Choosing N-representability conditions beyond P, Q and G: 6 electrons in 6 orbitals of MgN⁻ at 3.60 Å

MgN⁻, with its nuclei 3.60 Å apart along z. We keep 6 electrons in 6 localized ROHF/cc-pVDZ orbitals of the triplet, and freeze the other 14. Filled in the mean field: 1 = px(N), 2 = s(Mg). Half filled: 3 = pz(N), 4 = py(N). Empty: 5 = py(Mg), 6 = pz(Mg).

H = Σ h_pq E_pq + ½ Σ (pq|rs)(E_pq E_rs − δ_qr E_ps), where E_pq = a_p†a_q + b_p†b_q, and a and b annihilate up and down electrons. Our bounds are for this finite model, defined by these rounded integrals, with h_pq = h_qp, (pq|rs) = (qp|rs) = (rs|pq) and all others zero. All energies are in millihartree.
h11 = −1939, h22 = −919, h33 = −1980, h44 = −2011, h55 = −793, h66 = −947, h23 = 65, h26 = −117, h36 = −214, h45 = 78
(11|11) = 586, (11|22) = 134, (11|33) = 536, (11|44) = 553, (11|55) = 139, (11|66) = 195, (22|22) = 274, (22|33) = 139, (22|44) = 131, (22|55) = 250, (22|66) = 243, (33|33) = 604, (33|44) = 561, (33|55) = 143, (33|66) = 207, (44|44) = 644, (44|55) = 138, (44|66) = 196, (55|55) = 254, (55|66) = 224, (66|66) = 257
(12|12) = 1, (13|13) = 29, (14|14) = 30, (15|15) = 1, (16|16) = 4, (23|23) = 3, (25|25) = 55, (26|26) = 47, (34|34) = 31, (35|35) = 1, (36|36) = 29, (45|45) = 3, (46|46) = 3, (56|56) = 16
(11|23) = −17, (11|26) = 30, (11|36) = 83, (11|45) = −30, (22|23) = 6, (22|26) = −7, (22|36) = −20, (22|45) = 5, (33|23) = −20, (33|26) = 33, (33|36) = 96, (33|45) = −30, (44|23) = −18, (44|26) = 30, (44|36) = 90, (44|45) = −37, (55|23) = 3, (55|26) = 8, (55|36) = −16, (55|45) = 5, (66|23) = −3, (66|26) = 19, (66|36) = −10
(12|13) = −1, (13|16) = 6, (14|15) = −2, (23|26) = −9, (23|36) = −3, (23|45) = 1, (24|25) = 2, (24|34) = −1, (24|56) = 1, (25|34) = −1, (25|35) = 2, (25|46) = 1, (25|56) = 8, (34|35) = −2, (34|46) = 7, (34|56) = −2, (35|46) = −1, (35|56) = −2, (36|45) = −8, (46|56) = 1

How cheaply can we bound the energy E of the lowest triplet to within 3? The variational 2-RDM (two-electron reduced density matrix) lower bound, or bootstrap, is a semidefinite program. Its unknowns are the one- and two-body moments (expectation values), and it minimizes ⟨H⟩ under conditions that the true state meets. The moments that it finds, the minimizer, need not be those of any state. They can be taken real, and averaged over spin rotations and the changes of orbitals' signs that leave H unchanged. For an open shell, averaging over rotations makes the program smaller but the bound weaker. We start with the sum rules ⟨N⟩ = 6, ⟨E_pq N⟩ = 6⟨E_pq⟩ and ⟨S²⟩ = 2, and with ⟨O†O⟩ ≥ 0 for every O that removes two electrons (the P condition), adds two (Q) or moves one (G). At each step we try further conditions, going on to larger ones, up to a limit, if none gains much. We shortlist them by their results, and from that list keep the cheapest that meets the target, or else the cheapest that gains at least half as much as the best.

For orbital 1, say, α1 = a1†a1, β1 = b1†b1, α1′ = 1 − α1, n1 = E11, m1 = 2 − n1, q1 = n1 − 1, S1 is its spin, and z1, s1 and d1 project on zero, single and double occupation. A configuration lists the number of electrons in each orbital. The upper bound comes from a trial state, here the lowest triplet eigenvector, at −5160.68. Its main configurations, with their weights rounded down, are 122100 86.4%, 121101 8.3%, 102120 3.1%, 102102 0.79%, 120102 0.72%, 101121 0.36%. Numbers are computed in floating point unless they are called proved. Proved bounds are rounded outwards. Unproved energies and gains can be off by 1 in their last digit, as we round them so that they add up. Working uses the printed numbers, an expectation value given without working uses the unrounded moments, and a 0 may be a small number rounded.

Step 1. P, Q and G give −5189.98, which leaves a gap of 29.30. We show a few of the moments, rounded, in units of 10⁻³. We mostly pick ones that differ a lot from the trial state's, or that a test below depends on.
moment | meaning | trial state | minimizer
m3 | holes in pz(N) | 104 | 519
z2 | s(Mg) empty | 43 | 82
m3q4 | holes in pz(N) times excess electrons in py(N) | 0 | 271
q1m3 | excess electrons in px(N) times holes in pz(N) | 0 | 40
S2·S5 | spin correlation of s(Mg) and py(Mg) | 0 | 20
S4·S5 | spin correlation of py(N) and py(Mg) | 0 | −173
E62² | a pair from s(Mg) to pz(Mg) | −166 | −352
Against the trial state, the minimizer changes the terms of H that move no electrons by +1.4. Among the others, it saves most on moving a pair from s(Mg) to pz(Mg) (−8.7), then an electron from pz(N) to pz(Mg) (−8.1), then an electron from py(N) to py(Mg) (−7.9).

Erdahl's T1 condition is ⟨O†O + OO†⟩ ≥ 0 for any sum O of products of three annihilators. The three-body terms cancel. T2 is like T1, but for products of a creator followed by two annihilators. The negative eigenvalues of the whole T1 matrix, over spin orbitals, add up to −1068 in those units, with most weight on products of the orbitals 256 (24%), 236 (9%), 245 (8%) and 246 (7%). Those of T2 add up to −3090, led by 6†36 (6%), 6†46 (4%), 2†25 (4%) and 3†25 (4%).

To find the numbered tests, we scan thousands of simple inequalities at the minimizer, and pick a few that it breaks, favouring short ones with a large estimated gain.

(1) The spin of py(Mg) can couple to s(Mg) only while that holds one electron, and S2·S5 is −¾ in a singlet and ¼ in a triplet. So S2·S5 ≤ ¼ s2.
⟨¼ s2 − S2·S5⟩ = ¼(17) − 20 = −15.75, which is impossible. The trial state gives 0.4.

(2) X = m3 − q1 − q4, or 4 less the electrons in px(N), pz(N) and py(N), takes integer values, so X² ≥ X.
⟨X⟩ = ⟨m3 − q1 − q4⟩ = 519 − 9 − 195 = 315
⟨X²⟩ = ⟨2 + m3 − s1 + 2 z3 − s4 − 2 q1m3 + 2 q1q4 − 2 m3q4⟩ = 2000 + 519 − 991 + 2(26) − 800 − 2(40) + 2(10) − 2(271) = 178
⟨½X(X − 1)⟩ = ½(178) − ½(315) = −68.5, which is impossible. The trial state gives 8.3.

T2′ extends T2 by letting each of its two squares add its own single annihilators, on any of the same orbitals, to O. Braces limit O to some orbitals. Three sets in braces give the orbitals for each of O's three factors. Doublet or quartet limits O to that spin. We can ask that a few orbitals have a positive reduced density matrix, with only the electron numbers and spins that the other orbitals can complete. Its higher moments are new unknowns, shared with any other condition on those orbitals.
A condition's cost is its number of Lagrange multipliers: one for an equation or inequality, and r(r + 1)/2 for each spin block with r rows, which makes 2034 for P, Q and G. Its least eigenvalue is that of its matrix at the current minimizer, in the moments' units, with a row for each distinct product of operators. Its gain is the rise in the bound when we add it and solve again. A density matrix has a row for each allowed state. Higher moments are chosen to make the least eigenvalue as large as possible, even where kept conditions share them.
To search for good orbitals for a type of condition, we estimate the gains of many choices, solve with up to three of the most promising, and list the best. Other candidates may just take the orbitals of a numbered test. In all we solve with 15 conditions, and list 9.
condition | cost | least eigenvalue | gain
(2) alone | 1 | – | 6.29
quartet T1 on {2,3,5,6} | 10 | −13 | 0.47
density matrix of {2,5} | 15 | −7.7 | 0.93
(2) for every choice of orbitals | 20 | – | 6.32
T2′ on {2}†{2}{5} | 22 | −20 | 0.71
(1) for every choice of orbitals | 30 | – | 0.99
T1 on {5}{2,3}{2,6} | 34 | −42 | 9.05
T1 on {2,5,6} | 37 | −40 | 6.65
quartet T2 on {2,3,6} | 45 | −26 | 0.76
We keep (2) alone, and the gap falls to 23.01.

Step 2.
moment | meaning | trial state | minimizer
m3 | holes in pz(N) | 104 | 478
q4 | excess electrons in py(N) | 0 | 205
m3n6 | holes in pz(N) times electrons in pz(Mg) | 119 | 343
S3·S6 | spin correlation of pz(N) and pz(Mg) | −38 | −123
E63 | an electron from pz(N) to pz(Mg) | −297 | −194

The negative eigenvalues of T1 add up to −1150, led by 236 (15%), 245 (11%), 256 (10%) and 235 (9%). Those of T2 add up to −2803, led by 6†36 (5%), 5†45 (5%), 5†36 (4%) and 6†45 (4%).

(3) The spin of pz(N) can couple to pz(Mg) only while that holds one electron. So S3·S6 ≥ −¾ s6.
⟨¾ s6 + S3·S6⟩ = ¾(140) + (−123) = −18, which is impossible. The trial state gives 27.8. Mixing in 18/45.8 ≈ 39% of the trial state would repair it, so alone it can close at most that much of the gap.

(4) X = α2′ + α3′ + β3′ − α6 − β6 takes integer values, so X(X − 1) ≥ 0.
⟨½X(X − 1)⟩ = ⟨α6 + β6 + α2′α3′ + α2′β3′ − α2′α6 − α2′β6 + α3′β3′ − α3′α6 − β3′α6 − α3′β6 − β3′β6 + α6β6⟩ = 128 + 128 + 29 + 33 − 54 − 63 + 32 − 127 − 45 − 45 − 127 + 58 = −53, which is impossible. The trial state gives 8.8.

We solve with 17 conditions, and list 9.
condition | cost | least eigenvalue | gain
(3) alone | 1 | – | 0.23
T1 on {2}{5}{2,3,6} | 18 | −35 | 4.66
(3) for every choice of orbitals | 30 | – | 0.61
T1 on {5}{2,3}{2,6} | 34 | −37 | 5.71
T1 on {2,5,6} | 37 | −23 | 2.94
T2 on {1,6}†{3,6}{3,6} | 39 | −37 | 0.66
quartet T2 on {2,3,6} | 45 | −27 | 1.00
quartet T1 on {2,3,4,5,6} | 55 | −25 | 0.96
density matrix of {2,3,6} | 103 | −2.7 | 4.85
We keep T1 on {2}{5}{2,3,6}, and the gap falls to 18.35.

Step 3.
moment | meaning | trial state | minimizer
d5 | py(Mg) doubly occupied | 35 | 44
d6 | pz(Mg) doubly occupied | 16 | 54
m3 | holes in pz(N) | 104 | 368
S4·S5 | spin correlation of py(N) and py(Mg) | 0 | −110
E63 | an electron from pz(N) to pz(Mg) | −297 | −251

The negative eigenvalues of T1 add up to −1022, led by 245 (15%), 256 (10%), 236 (8%) and 246 (7%). Those of T2 add up to −2884, led by 5†45 (5%), 6†36 (5%), 6†45 (4%) and 6†46 (4%).

(5) This tests a diagonal element of T2 on py(N) and py(Mg), with u = b5†a4a5, writing (u,v) for ⟨u†v + vu†⟩.
(u,u) = ⟨α4α5β5′ + α4′α5′β5⟩ = ⟨β5 + α4α5 − α4β5 − α5β5⟩ = 87 + 0 − 74 − 44 = −31, which is impossible. The trial state gives 0.5.

(6) The spin of pz(Mg) can't pair fully with pz(N) and py(N) at once. They have spin j ≤ 1, and its product with a spin ½ is at least −(j + 1)/2. So S6·(S3 + S4) ≥ −s6.
⟨s6 + S3·S6 + S4·S6⟩ = 126 + (−101) + (−65) = −40, which is impossible. The trial state gives 12.7.

We solve with 28 conditions, and list 12. From a long list like this one we also drop some at random, but never the best of all.
condition | cost | least eigenvalue | gain
quartet T2 on {4,5} | 3 | −30 | 0.26
quartet T1 on {2,3,5,6} | 10 | −9.0 | 0.18
T1 on {5}{2,3}{2,6} | 34 | −15 | 1.05
T2 on {4,5} | 39 | −30 | 0.26
density matrix of {3,4,6} | 103 | −1.6 | 2.44
density matrix of {1,3,6} | 103 | −3.9 | 2.50
quartet T1 | 210 | −26 | 0.59
T1 on {2,3,5,6} | 220 | −32 | 3.38
T2 on {1,5}†{4,5}{3,4,6} | 308 | −30 | 0.58
T1 on {2,3,6}{2,3,6}{1,4,5,6} | 616 | −45 | 5.54
quartet T2 on {2,3,5,6}†{2,4,5,6}{3,4,5,6} | 820 | −38 | 1.94
T1 on {2,3,4,5,6} | 875 | −48 | 5.89
We keep T1 on {2,3,5,6}, and the gap falls to 14.97.

Step 4.
moment | meaning | trial state | minimizer
m3 | holes in pz(N) | 104 | 373
S1·S2 | spin correlation of px(N) and s(Mg) | 0 | 38
S1·S3 | spin correlation of px(N) and pz(N) | 22 | 86
S4·S5 | spin correlation of py(N) and py(Mg) | 0 | −114
E63 | an electron from pz(N) to pz(Mg) | −297 | −229
Against the trial state, the minimizer changes the terms of H that move no electrons by +26.4. Among the others, it saves most on moving an electron from pz(N) to pz(Mg) (−21.7), then an electron from py(N) to py(Mg) (−11.3).

The negative eigenvalues of T1 add up to −694, led by 245 (21%), 136 (11%), 246 (8%) and 256 (8%). Those of T2 add up to −1540, led by 5†45 (10%), 6†36 (6%), 6†16 (4%) and 2†12 (4%).

(7) While px(N) holds one electron, the other orbitals have spin ½ or 3/2, to make 1 in all. Then S1·S = ½(S² + S1² − (S − S1)²) is 1 or −½. So S1·S ≤ s1.
⟨S1·S⟩ = ⟨¾ s1 + S1·S2 + S1·S3 + S1·S4 + S1·S5 + S1·S6⟩ = ¾(990) + 38 + 86 + 212 + (−7) + (−20) = 1051.5
⟨s1 − S1·S⟩ = 990 − 1051.5 = −61.5, which is impossible. The trial state gives 12.5.

We solve with 19 conditions, and list 9.
condition | cost | least eigenvalue | gain
(7) for every choice of orbitals | 6 | – | 0.28
quartet T1 | 210 | −20 | 0.67
quartet T2 on {3,4,5,6} | 300 | −34 | 1.06
T2′ on {1,4,5}†{1,4}{5,6} | 606 | −34 | 0.67
density matrix of {3,4,5,6} | 813 | −0.75 | 4.92
T2 on {1,4,5}†{1,4}{3,5,6} | 837 | −34 | 0.84
T1 on {2,3,4,5,6} | 875 | −37 | 2.51
T2′ on {1,5,6}†{5,6}{1,3,4,6} | 1771 | −34 | 1.24
T2 on {1,3,4,5,6}†{1,5}{3,4,6} | 2295 | −42 | 1.20
We keep the density matrix of {3,4,5,6}, and the gap falls to 10.05.

Step 5. The unit is now 10⁻⁴.
moment | meaning | trial state | minimizer
m3 | holes in pz(N) | 1040 | 3405
q1 | excess electrons in px(N) | 0 | 843
q4 | excess electrons in py(N) | −2 | 635
s1 | px(N) singly occupied | 10000 | 9134
E63 | an electron from pz(N) to pz(Mg) | −2966 | −2499

The negative eigenvalues of T1 add up to −2826, led by 256 (21%), 245 (14%), 136 (9%) and 346 (8%). Those of T2 add up to −6929, led by 2†12 (7%), 3†25 (6%), 6†36 (5%) and 5†45 (5%).

(8) X = q1 + q4, the electrons in px(N) and py(N) less 2, takes integer values, so X² ≥ X.
⟨X⟩ = ⟨q1 + q4⟩ = 843 + 635 = 1478
⟨X²⟩ = ⟨2 − s1 − s4 + 2 q1q4⟩ = 20000 − 9134 − 9298 + 2(−189) = 1190
⟨½X(X − 1)⟩ = ½(1190) − ½(1478) = −144, which is impossible. The trial state gives 5.9.

We solve with 14 conditions, and list 7.
condition | cost | least eigenvalue | gain
(8) alone | 1 | – | 0.18
T2 on {1,2,3,6}†{1}{1,3,6} | 246 | −168 | 0.14
quartet T2 on {1,3,4,6} | 300 | −59 | 0.06
density matrix of {2,3,5,6} | 813 | −3.6 | 7.64
T2′ on {1,3,6}†{2,3,6}{1,2,3,6} | 1602 | −167 | 0.25
all of T1 | 2695 | −185 | 1.34
T2 on {1,2,3,4,5,6}†{1,2,4}{1,4,5} | 4236 | −277 | 0.21
We keep the density matrix of {2,3,5,6}, and the gap falls to 2.41.

These five additions cost 1865, and meet the target. Leaving out each addition in turn would lose 0.00, 0.00, 0.00, 3.18 and 7.64. So T1 on {2,3,5,6}, the costliest that the target can spare, could now be dropped, which would save 220 and leave a gap of 2.41. For comparison, P, Q and G would leave 15.34 with all of T1 at a cost of 2695, or 16.58 with all of T2′ at a cost of 30201.

For the member of the multiplet with Sz = S, which S₊ annihilates, instead of the average over rotations, P, Q and G alone would cost 5772 and leave an energy gap of 19.99.

For the conditions that we kept, the Lagrange multipliers write H as a constant plus terms with nonnegative expectation values (a sum-of-squares certificate, too long to print). Rounding them and the trial state, checking in exact arithmetic and rounding the result outwards proves −5163.09 ≤ E ≤ −5160.67.
Evaluating the certificate in the trial state shows where the remaining gap is, rounded so as to add up: 0.07 in P, 0.30 in Q, 1.38 in G, 0.31 in the density matrix of {3,4,5,6} and 0.35 in the density matrix of {2,3,5,6}. The other conditions have under 0.01 each.